Raising a 2-RDM bound without knowing the answer: 10 electrons in 7 orbitals of dinitrogen trioxide with its O1–N2–N3–O4 dihedral at 90°

Dinitrogen trioxide (N₂O₃, SMILES O=N[N+](=O)[O-], with its heavy atoms numbered from the left), turned about its N2–N3 bond so that the dihedral O1–N2–N3–O4 is 90° (from 180°). Bond lengths in Å: N2–N3 1.65; N3–O4, N3–O5 1.18. We keep 10 electrons in 7 delocalized RHF/6-31G orbitals, named by their main parts, and freeze the other 28. Filled in the mean field: 1 = s(O5), 2 = σ(N2–N3), 3 = π(N3–O5) + π(N3–O4), 4 = p(O5), 5 = π(N3–O5) − π(N3–O4). Empty: 6 = π*(O4–N3–O5), 7 = σ*(N2–N3).

H = Σ h_pq E_pq + ½ Σ (pq|rs)(E_pq E_rs − δ_qr E_ps), where E_pq = a_p†a_q + b_p†b_q, and a and b annihilate up and down electrons. Our bounds are for this finite model, defined by these rounded integrals, with h_pq = h_qp, (pq|rs) = (qp|rs) = (rs|pq) and all others zero. Repulsion integrals under 15 were replaced by their mean field. All energies are in millihartree.
h11 = −5442, h22 = −4527, h33 = −4504, h44 = −4885, h55 = −4166, h66 = −4167, h77 = −3405, h12 = −2, h14 = 39, h17 = −11, h24 = 369, h26 = 46, h27 = 514, h35 = −642, h36 = 104, h37 = −45, h47 = 451, h56 = −679, h57 = 72, h67 = 97
(11|11) = 864, (11|22) = 329, (11|33) = 402, (11|44) = 682, (11|55) = 479, (11|66) = 434, (11|77) = 283, (22|22) = 656, (22|33) = 449, (22|44) = 391, (22|55) = 330, (22|66) = 465, (22|77) = 570, (33|33) = 508, (33|44) = 410, (33|55) = 440, (33|66) = 519, (33|77) = 388, (44|44) = 668, (44|55) = 445, (44|66) = 430, (44|77) = 345, (55|55) = 503, (55|66) = 462, (55|77) = 299, (66|66) = 548, (66|77) = 403, (77|77) = 579
(13|13) = 28, (14|14) = 115, (15|15) = 66, (16|16) = 44, (23|23) = 26, (24|24) = 70, (26|26) = 30, (27|27) = 153, (35|35) = 139, (36|36) = 135, (45|45) = 18, (47|47) = 50, (56|56) = 152, (67|67) = 20
(11|12) = 20, (11|17) = −25, (11|24) = −130, (11|27) = −22, (11|35) = 183, (11|36) = 74, (11|47) = −107, (11|56) = 200, (11|57) = −21, (11|67) = −18, (22|12) = −18, (22|14) = −19, (22|17) = 18, (22|24) = 71, (22|26) = −17, (22|27) = −91, (22|35) = 16, (22|36) = −123, (22|37) = 15, (22|56) = 15, (33|26) = −15, (33|27) = −105, (33|36) = −65, (33|47) = −39, (33|67) = −19, (44|24) = −106, (44|27) = −16, (44|35) = 143, (44|36) = 36, (44|47) = −84, (44|56) = 150, (44|57) = −15, (55|24) = −52, (55|27) = −45, (55|36) = 67, (55|47) = −51, (55|67) = −19, (66|24) = −15, (66|26) = −20, (66|27) = −112, (66|36) = −59, (66|47) = −45, (66|67) = −16, (77|24) = 81, (77|36) = −91, (77|47) = 48, (77|67) = 16
(12|14) = −30, (13|15) = 42, (13|16) = 32, (14|17) = −28, (15|16) = 52, (23|26) = −25, (23|67) = 17, (24|35) = −48, (24|36) = −40, (24|47) = 45, (24|56) = −48, (26|27) = 18, (26|67) = −16, (27|36) = 63, (27|37) = −15, (27|47) = 52, (27|67) = 17, (35|47) = −30, (35|56) = 142, (35|57) = −15, (36|37) = −17, (47|56) = −33, (56|57) = −16

We want a good lower bound on the energy E of the lowest singlet, and will compare with a trial state only at the end. The variational 2-RDM (two-electron reduced density matrix) lower bound, or bootstrap, is a semidefinite program. Its unknowns are the one- and two-body moments (expectation values), and it minimizes ⟨H⟩ under conditions that the true state meets. The moments that it finds, the minimizer, need not be those of any state. They can be taken real, and averaged over spin rotations. We start with the sum rules ⟨N⟩ = 10, ⟨E_pq N⟩ = 10⟨E_pq⟩ and ⟨S²⟩ = 0, and with ⟨O†O⟩ ≥ 0 for every O that removes two electrons (the P condition), adds two (Q) or moves one (G). At each step we try further conditions, going on to larger ones, up to a limit, if none gains much. We shortlist them by their results, and from that list keep the cheapest that gains at least three quarters as much as the best.

For orbital 1, say, α1 = a1†a1, β1 = b1†b1, α1′ = 1 − α1, n1 = E11, m1 = 2 − n1, and S1 is its spin. Numbers are computed in floating point unless they are called proved. Proved bounds are rounded outwards. Unproved energies and gains can be off by 1 in their last digit, as we round them so that they add up. Working uses the printed numbers, an expectation value given without working uses the unrounded moments, and a 0 may be a small number rounded.

Step 1. P, Q and G give −27432.743. We show a few of the moments, rounded, in units of 10⁻⁵.
moment | meaning | minimizer
n6 | electrons in π*(O4–N3–O5) | 12622
m5 | holes in orbital 5 | 9359
n7 | electrons in σ*(N2–N3) | 5914
m5n6 | holes in orbital 5 times electrons in π*(O4–N3–O5) | 18080
n6n7 | electrons in π*(O4–N3–O5) times electrons in σ*(N2–N3) | 7063
m2n7 | holes in σ(N2–N3) times electrons in σ*(N2–N3) | 6539
S4·S7 | spin correlation of p(O5) and σ*(N2–N3) | −759
S3·S6 | spin correlation of orbital 3 and π*(O4–N3–O5) | −623
S6·S7 | spin correlation of π*(O4–N3–O5) and σ*(N2–N3) | −387
E65² | a pair from orbital 5 to π*(O4–N3–O5) | −39150
E72² | a pair from σ(N2–N3) to σ*(N2–N3) | −19772
E63² | a pair from orbital 3 to π*(O4–N3–O5) | −18422

Erdahl's T1 condition is ⟨O†O + OO†⟩ ≥ 0 for any sum O of products of three annihilators. The three-body terms cancel. T2 is like T1, but for products of a creator followed by two annihilators. The negative eigenvalues of the whole T1 matrix, over spin orbitals, add up to −4991 in those units, with most weight on products of the orbitals 566 (16%), 466 (13%), 277 (12%) and 366 (12%). Those of T2 add up to −65403, led by 6†27 (5%), 6†57 (4%), 7†66 (3%) and 2†27 (3%).

To find the numbered tests, we scan thousands of simple inequalities at the minimizer, and pick a few that it breaks, favouring short ones with a large estimated gain.

(1) This tests the amplitude for moving two electrons from σ(N2–N3) and p(O5) to σ*(N2–N3) with the T2 operators u = b2†a2a7, v = b5†a2a5 and w = b7†a2a4, writing (u,v) for ⟨u†v + vu†⟩.
(u,u) = ⟨α2β2′α7 + α2′β2α7′⟩ = ⟨α2′ − α2′β2′ − α2′α7 + β2′α7⟩ = 1774 − 1324 − 1764 + 1506 = 192
(v,v) = ⟨α2α5β5′ + α2′α5′β5⟩ = ⟨β5′ + α2′α5′ − α2′β5′ − α5′β5′⟩ = 4680 + 648 − 671 − 4368 = 289
(w,w) = ⟨α2α4β7′ + α2′α4′β7⟩ = ⟨1 − α2′ − α4′ − β7 + α2′α4′ + α2′β7 + α4′β7⟩ = 100000 − 1774 − 1312 − 2957 + 156 + 1506 + 759 = 96378
(u,v) = ⟨−a7†b5†b2a5⟩ = 171
(u,w) = ⟨−a7†b7†b2a4⟩ = 5150
(v,w) = ⟨−a5†b7†b5a4⟩ = 23
For O = 19u − 7v − w, (O,O) = 361(192) + 49(289) + 96378 − 266(171) − 38(5150) + 14(23) = −61013, which is impossible.

(2) X = β3′ + β5′ + α6 − α3′ − α5′ takes integer values, so X(X − 1) ≥ 0.
⟨½X(X − 1)⟩ = ⟨α3′ + α5′ − α3′β3′ + α3′α5′ − β3′α5′ − α3′β5′ + β3′β5′ − α3′α6 + β3′α6 − α5′β5′ − α5′α6 + β5′α6⟩ = 1475 + 4680 − 999 + 24 − 116 − 116 + 24 − 1453 + 1038 − 4368 − 4642 + 4398 = −55, which is impossible.

Three sets in braces give the orbitals for each of O's three factors. Doublet or quartet limits O to that spin. We can ask that a few orbitals have a positive reduced density matrix, with only the electron numbers and spins that the other orbitals can complete. Its higher moments are new unknowns, shared with any other condition on those orbitals.
A condition's cost is its number of Lagrange multipliers: one for an equation or inequality, and r(r + 1)/2 for each spin block with r rows, which makes 3724 for P, Q and G. Its least eigenvalue is that of its matrix at the current minimizer, in the moments' units, with a row for each distinct product of operators. Its gain is the rise in the bound when we add it and solve again. A density matrix has a row for each allowed state. Higher moments are chosen to make the least eigenvalue as large as possible, even where kept conditions share them.
To search for good orbitals for a type of condition, we estimate the gains of many choices, solve with up to three of the most promising, and list the best. Other candidates may just take the orbitals of a numbered test. In all we solve with 15 conditions, and list 8.
condition | cost | least eigenvalue | gain
(1) alone | 1 | – | 0.130
density matrix of {3,5,6} | 91 | −8.2 | 0.103
density matrix of {2,4,7} | 91 | −17 | 0.408
(2) for every choice of orbitals | 105 | – | 0.009
doublet T2 on {2,4,5,7}†{6}{2,5} | 136 | −69 | 0.008
density matrices of {2,4,7}, {3,5,6} and {5,6,7} | 273 | −83 | 0.844
T2 on {2,5,6,7}†{2}{4,5,7} | 378 | −175 | 0.221
T1 on {5,7}{2,3,5,6}{2,3,5,6} | 451 | −326 | 0.296
We keep the density matrices of {2,4,7}, {3,5,6} and {5,6,7}, and the bound rises to −27431.899.

Step 2. The unit is now 10⁻⁴. From here on we mostly pick moments that have changed a lot, or that a test below depends on.
moment | meaning | last minimizer | minimizer
m2m5 | holes in σ(N2–N3) times holes in orbital 5 | 264 | 135
m5n7 | holes in orbital 5 times electrons in σ*(N2–N3) | 477 | 292
n6n7 | electrons in π*(O4–N3–O5) times electrons in σ*(N2–N3) | 706 | 495
E53E24 | electrons from orbital 3 to orbital 5 and from p(O5) to σ(N2–N3) | −112 | −77
E62E73 | electrons from σ(N2–N3) to π*(O4–N3–O5) and from orbital 3 to σ*(N2–N3) | 486 | 400

The negative eigenvalues of T1 add up to −423, led by 566 (15%), 366 (12%), 277 (10%) and 466 (8%). Those of T2 add up to −4474, led by 6†27 (5%), 7†67 (3%), 2†27 (3%) and 3†27 (2%).

We solve with 12 conditions, and list 6.
condition | cost | least eigenvalue | gain
density matrix of {2,4,7} | 91 | 0 | 0.000
density matrices of {2,3,7} and {2,6,7} | 182 | −3.8 | 0.989
T2 on {2,3,4,5,6}†{7}{2,4} | 265 | −5.0 | 0.018
density matrix of {2,3,6,7} | 507 | −3.3 | 2.066
T1 on {2,4,5}{2,4,6,7}{4,5,6,7} | 796 | −22 | 0.186
doublet T2 on {3,5,6}†{2,4,6}{2,4,7} | 903 | −30 | 0.328
The last addition has cut the gain of the density matrix of {2,4,7} from 0.408 to 0.000. We keep the density matrix of {2,3,6,7}, and the bound rises to −27429.833.

Step 3.
moment | meaning | last minimizer | minimizer
m3n7 | holes in orbital 3 times electrons in σ*(N2–N3) | 182 | 105
n6n7 | electrons in π*(O4–N3–O5) times electrons in σ*(N2–N3) | 495 | 332
S3·S7 | spin correlation of orbital 3 and σ*(N2–N3) | 21 | 4
E42E53 | electrons from σ(N2–N3) to p(O5) and from orbital 3 to orbital 5 | −65 | −45
E53E24 | electrons from orbital 3 to orbital 5 and from p(O5) to σ(N2–N3) | −77 | −36

The negative eigenvalues of T1 add up to −105, led by 477 (25%), 566 (20%), 567 (11%) and 366 (9%). Those of T2 add up to −1727, led by 4†56 (5%), 5†56 (4%), 6†27 (3%) and 5†47 (3%).

Braces limit O to some orbitals.
We solve with 23 conditions, and list 12.
condition | cost | least eigenvalue | gain
density matrices of {2,3,7} and {2,6,7} | 182 | 0.06 | 0.000
T1 on {7}{2,3,4,6}{2,4,5,7} | 345 | −3.2 | 0.002
density matrices of {1,2,7}, {1,3,7}, {1,4,7} and {1,6,7} | 364 | −0.17 | 0.063
density matrix of {2,4,6,7} | 507 | −0.93 | 0.512
density matrices of {2,4,6,7} and {4,5,6,7} | 1014 | −1.3 | 0.683
doublet T2 on {2,4,7}†{3,5,6,7}{3,5,6,7} | 1176 | −15 | 0.095
T2 on {2,4,5,7}†{3,5}{5,6,7} | 1200 | −11 | 0.025
doublet T2 on {3,4,5,6}†{3,4,5}{5,6,7} | 2346 | −18 | 0.132
T1 on {2,3,4,5,6,7} | 2695 | −18 | 0.209
quartet T2 on {2,3,4,5,6}†{2,4,5,6,7}{3,4,5,6,7} | 2850 | −23 | 0.501
all of T1 | 6958 | −18 | 0.230
T2 on {3,4,5,6}†{5,6,7}{2,3,4,5,6,7} | 7062 | −25 | 0.266
We keep the density matrices of {2,4,6,7} and {4,5,6,7}, and the bound rises to −27429.150.

Step 4. The unit is now 10⁻⁵.
moment | meaning | last minimizer | minimizer
m5n7 | holes in orbital 5 times electrons in σ*(N2–N3) | 2283 | 1368
n6n7 | electrons in π*(O4–N3–O5) times electrons in σ*(N2–N3) | 3322 | 2282
S1·S2 | spin correlation of s(O5) and σ(N2–N3) | −2 | 1
E71m2 | an electron from s(O5) to σ*(N2–N3), times holes in σ(N2–N3) | 113 | 159
E24E65 | electrons from p(O5) to σ(N2–N3) and from orbital 5 to π*(O4–N3–O5) | −319 | −112

The negative eigenvalues of T1 add up to −171, led by 477 (27%), 177 (14%), 277 (13%) and 567 (9%). Those of T2 add up to −5792, led by 5†56 (4%), 2†17 (4%), 5†37 (3%) and 3†56 (3%).

(3) This tests the amplitude for moving an electron from s(O5) to σ*(N2–N3) with the T2 operators u = b1†a1b2, v = b1†b2a7, w = b1†a2b7 and x = b1†b2a4.
(u,u) = ⟨α1β1′β2 + α1′β1β2′⟩ = ⟨β1′ − α1′β1′ + α1′β2′ − β1′β2′⟩ = −1, which is already impossible
(v,v) = ⟨β1′β2α7 + β1β2′α7′⟩ = ⟨β2′ − β1′β2′ + β1′α7 − β2′α7⟩ = 397
(w,w) = ⟨β1′α2β7 + β1α2′β7′⟩ = ⟨α2′ − β1′α2′ + β1′β7 − α2′β7⟩ = 399
(x,x) = ⟨β1′β2α4 + β1β2′α4′⟩ = ⟨β1′ − β1′β2′ − β1′α4′ + β2′α4′⟩ = 278
(u,v) = ⟨−a7†a1β1′ + a7†a1β2′⟩ = 53
(u,w) = ⟨a2†b7†b2a1⟩ = −26
(u,x) = ⟨−a4†a1β1′ + a4†a1β2′⟩ = −16
(v,w) = ⟨−a2†b7†b2a7⟩ = −347
(v,x) = ⟨a7†a4β1′ − a7†a4β2′⟩ = 95
(w,x) = ⟨−a2†b7†b2a4⟩ = −98
For O = 9u − 2v − w + x, (O,O) = 81(−1) + 4(397) + 399 + 278 − 36(53) − 18(−26) + 18(−16) + 4(−347) − 4(95) − 2(−98) = −1116, which is impossible.

condition | cost | least eigenvalue | gain
(3) alone | 1 | – | 0.017
T2 on {1}†{2}{1,4,7} | 27 | −14 | 0.039
density matrices of {1,2,4}, {1,2,7}, {1,3,7} and {1,4,7} | 364 | −2.4 | 0.071
density matrix of {2,4,6,7} | 507 | 0.02 | 0.000
doublet T2 on {1,2,4,7}†{2,7}{1,2,3,4,7} | 2080 | −19 | 0.032
all of T1 | 6958 | −33 | 0.019
T2 on {2,3,4,5,6,7}†{5,6,7}{3,4,5,6} | 8745 | −116 | 0.200
quartet T2 | 10878 | −94 | 0.283
doublet T2 on {2,3,4,5,6,7}†{2,4,5,6}{3,4,5,6,7} | 17391 | −146 | 0.423
We keep doublet T2 on {2,3,4,5,6,7}†{2,4,5,6}{3,4,5,6,7}, and the bound rises to −27428.727.

Step 5.
moment | meaning | last minimizer | minimizer
m2 | holes in σ(N2–N3) | 3212 | 3172
m4 | holes in p(O5) | 2038 | 1929
S4·S7 | spin correlation of p(O5) and σ*(N2–N3) | −621 | −566
E72E21 | electrons from σ(N2–N3) to σ*(N2–N3) and from s(O5) to σ(N2–N3) | 3 | 13
E74E56 | electrons from p(O5) to σ*(N2–N3) and from π*(O4–N3–O5) to orbital 5 | −3402 | −3205

The negative eigenvalues of T2 add up to −1762, led by 2†17 (9%), 2†27 (5%), 1†17 (4%) and 1†12 (4%).

(4) This tests the amplitude for moving an electron from s(O5) to σ*(N2–N3) with the T2 operators u = b1†a1a2 and v = b1†a2a7.
(u,u) = ⟨α1β1′α2 + α1′β1α2′⟩ = ⟨β1′ − α1′β1′ + α1′α2′ − β1′α2′⟩ = 29 − 28 + 17 − 17 = 1
(v,v) = ⟨β1′α2α7 + β1α2′α7′⟩ = ⟨α2′ − β1′α2′ + β1′α7 − α2′α7⟩ = 1586 − 17 + 23 − 1539 = 53
(u,v) = ⟨−a7†a1β1′ + a7†a1α2′⟩ = −0 + 26 = 26
For O = 3u − v, (O,O) = 9(1) + 53 − 6(26) = −94, which is impossible.

condition | cost | least eigenvalue | gain
(4) with any coefficients | 3 | −9.9 | 0.010
density matrices of {1,2,3}, {1,2,4}, {1,2,7} and {1,4,7} | 364 | −2.1 | 0.042
quartet T2 | 10878 | −32 | 0.104
T2 on {1,2,3,4,6,7} | 27531 | −58 | 0.125
doublet T2 on {1,2,3,4,5,6,7}†{1,2,3,4,6,7}{1,2,3,4,6,7} | 31878 | −63 | 0.133
We keep quartet T2, and the bound rises to −27428.623.

We stop here, as the conditions' gains have become small next to their total so far.

How much is still missing? The bound has risen by 4.120, while the sum of T2's negative eigenvalues, in units of 10⁻⁴, has gone from −6540 to −37. But that sum can't see what T2 itself misses, so a small one doesn't mean a small gap. To know, we need an upper bound.
A configuration lists the number of electrons in each orbital. The upper bound comes from a trial state, here the lowest singlet eigenvector, at −27428.203. Its main configurations, with their weights rounded down, are 2222200 91.5%, 2222020 3.9%, 2022202 0.82%, 2202220 0.79%, 2112211 0.51%, 2121202 0.48%. So the gap was 4.540 and is now 0.420, with 91% of it closed.

T2′ extends T2 by letting each of its two squares add its own single annihilators, on any of the same orbitals, to O.
These five additions cost 30063. Leaving out each addition in turn would lose 0.001, 0.261, 0.117, 0.244 and 0.104. For comparison, P, Q and G would leave 2.931 with all of T1 at a cost of 6958, or 0.175 with all of T2′ at a cost of 74781.

For the conditions that we kept, the Lagrange multipliers write H as a constant plus terms with nonnegative expectation values (a sum-of-squares certificate, too long to print). Rounding them and the trial state, checking in exact arithmetic and rounding the result outwards proves −27428.624 ≤ E ≤ −27428.202.
Evaluating the certificate in the trial state shows where the remaining gap is, rounded so as to add up: 0.025 in Q, 0.096 in G, 0.003 in the density matrices of {2,4,7}, {3,5,6} and {5,6,7}, 0.067 in the density matrix of {2,3,6,7}, 0.028 in the density matrices of {2,4,6,7} and {4,5,6,7}, 0.153 in doublet T2 on {2,3,4,5,6,7}†{2,4,5,6}{3,4,5,6,7} and 0.048 in quartet T2. The other condition has under 0.001.